The order of the levels of the Deutsch potential

In the continuum in three dimensions, H = −½∇² + V(r) in atomic units, with V(r) = −(1 − e^(−2r))/r. A level's label starts with its number of radial nodes plus ℓ + 1. In what order do the lowest levels come, and how short a proof does each step have?

Bounds are rounded outwards (lower ones down, upper ones up), and each staircase's heights away from the curve that it bounds, sometimes with an extra margin. Gaps between levels come from the printed numbers.

At a fixed energy ε, w = √r times the radial function obeys w″ = Qw in the variable ln r, with Q = (ℓ + ½)² + 2r²(V − ε). By Sturm's theorem its zeros count the sector's levels below ε, and raising Q can only remove zeros. So a staircase above Q can prove that one level is below ε, and a staircase below Q that the next is above. The table lists consecutive levels from a validated integration, with the running number of states, not counting spin. It then gives the gap to the next level, between the middles of their intervals and relative to the lower one's binding energy, a separating ε, and the fewest steps found for the two staircases, with at most 60 each and round radii.

level | E between | states | gap | ε | steps
1s | −0.3443 and −0.3442 | 1 | 64% | −0.16 | 4 + 3
2p | −0.1223 and −0.1222 | 4 | 15% | −0.113 | 18 + 28
2s | −0.1041 and −0.1040 | 5 | 47% | −0.07 | 7 + 3
3d | −0.055529 and −0.055528 | 10 | 1.5% | – | none found
3p | −0.054670 and −0.054669 | 13 | 10% | −0.052 | 38 + 49
3s | −0.04916 and −0.04915 | 14 | 36% | −0.034 | 8 + 5
4f | −0.0312499 and −0.0312498 | 21 | 0.048% | – | none found
4d | −0.0312349 and −0.0312348 | 26 | 1.2% | – | none found
4p | −0.030865 and −0.030864 | 29 | – | – | –

Three of these pairs of staircases are written out below. On a step of height ±k², let a be k times its length in ln r. Then y = w′/w becomes k(y + k tanh a)/(k + y tanh a) for +k², and k(y − k tan a)/(k + y tan a) for −k². A finite first step starts w at y = k, and the last step adds a zero if it's entered with y < −k. A wall is an infinitely high step, which starts w at zero or ends the count. Each row gives the radius where a step ends, its height (proved in interval arithmetic), a, the new y and the zeros so far. The proof itself uses unrounded a and y.

For 1s < −0.16, Q = 0.25 − 2r + 0.32r² + 2r e^(−2r), and a staircase above Q must give at least one zero:
r | height | a | y | zeros
1.2 | 0.26 | – | 0.5099 | 0
5.2 | −1.47 | 1.778 | −6.268 | 0
9.3 | 9.33 | 1.776 | 3.609 | 1
∞ | wall | – | – | 1

For 2p > −0.16, Q = 2.25 − 2r + 0.32r² + 2r e^(−2r), and a staircase below Q must give no zeros:
r | height | a | y | zeros
1.25 | 0.455 | – | 0.6745 | 0
6.9 | −0.864 | 1.588 | −1.328 | 0
∞ | 3.685 | – | k ≈ 1.920 | 0

For 2s < −0.07, Q = 0.25 − 2r + 0.14r² + 2r e^(−2r), and a staircase above Q must give at least two zeros:
r | height | a | y | zeros
0.79 | 0.26 | – | 0.5099 | 0
1.45 | −0.91 | 0.5793 | −0.08458 | 0
4.8 | −2.19 | 1.771 | 5.613 | 1
9.5 | −6.11 | 1.687 | −1.453 | 1
12.5 | −2.87 | 0.4649 | −4.042 | 1
18.5 | 11.17 | 1.310 | 25.42 | 2
∞ | wall | – | – | 2

For 3d > −0.07, Q = 6.25 − 2r + 0.14r² + 2r e^(−2r), and a staircase below Q must give no zeros:
r | height | a | y | zeros
3.5 | 0.971 | – | 0.9854 | 0
13.5 | −0.893 | 1.276 | −0.4792 | 0
∞ | 4.764 | – | k ≈ 2.183 | 0

For 3s < −0.034, Q = 0.25 − 2r + 0.068r² + 2r e^(−2r), and a staircase above Q must give at least three zeros:
r | height | a | y | zeros
0.81 | 0.3 | – | 0.5477 | 0
1.5 | −1 | 0.6162 | −0.1156 | 0
5.2 | −2.4 | 1.926 | 3.381 | 1
8 | −8.3 | 1.241 | −1.137 | 1
21.5 | −11.3 | 3.323 | −1.871 | 2
27 | −4.1 | 0.4612 | −5.321 | 2
37 | 19.4 | 1.388 | 21.62 | 3
∞ | wall | – | – | 3

For 4f > −0.034, Q = 12.25 − 2r + 0.068r² + 2r e^(−2r), and a staircase below Q must give no zeros:
r | height | a | y | zeros
6.7 | 1.9 | – | 1.378 | 0
9.6 | −0.69 | 0.2988 | 0.7429 | 0
21.5 | −2.46 | 1.265 | −1.689 | 0
28 | 0.68 | 0.2178 | −2.695 | 0
∞ | 9.56 | – | k ≈ 3.092 | 0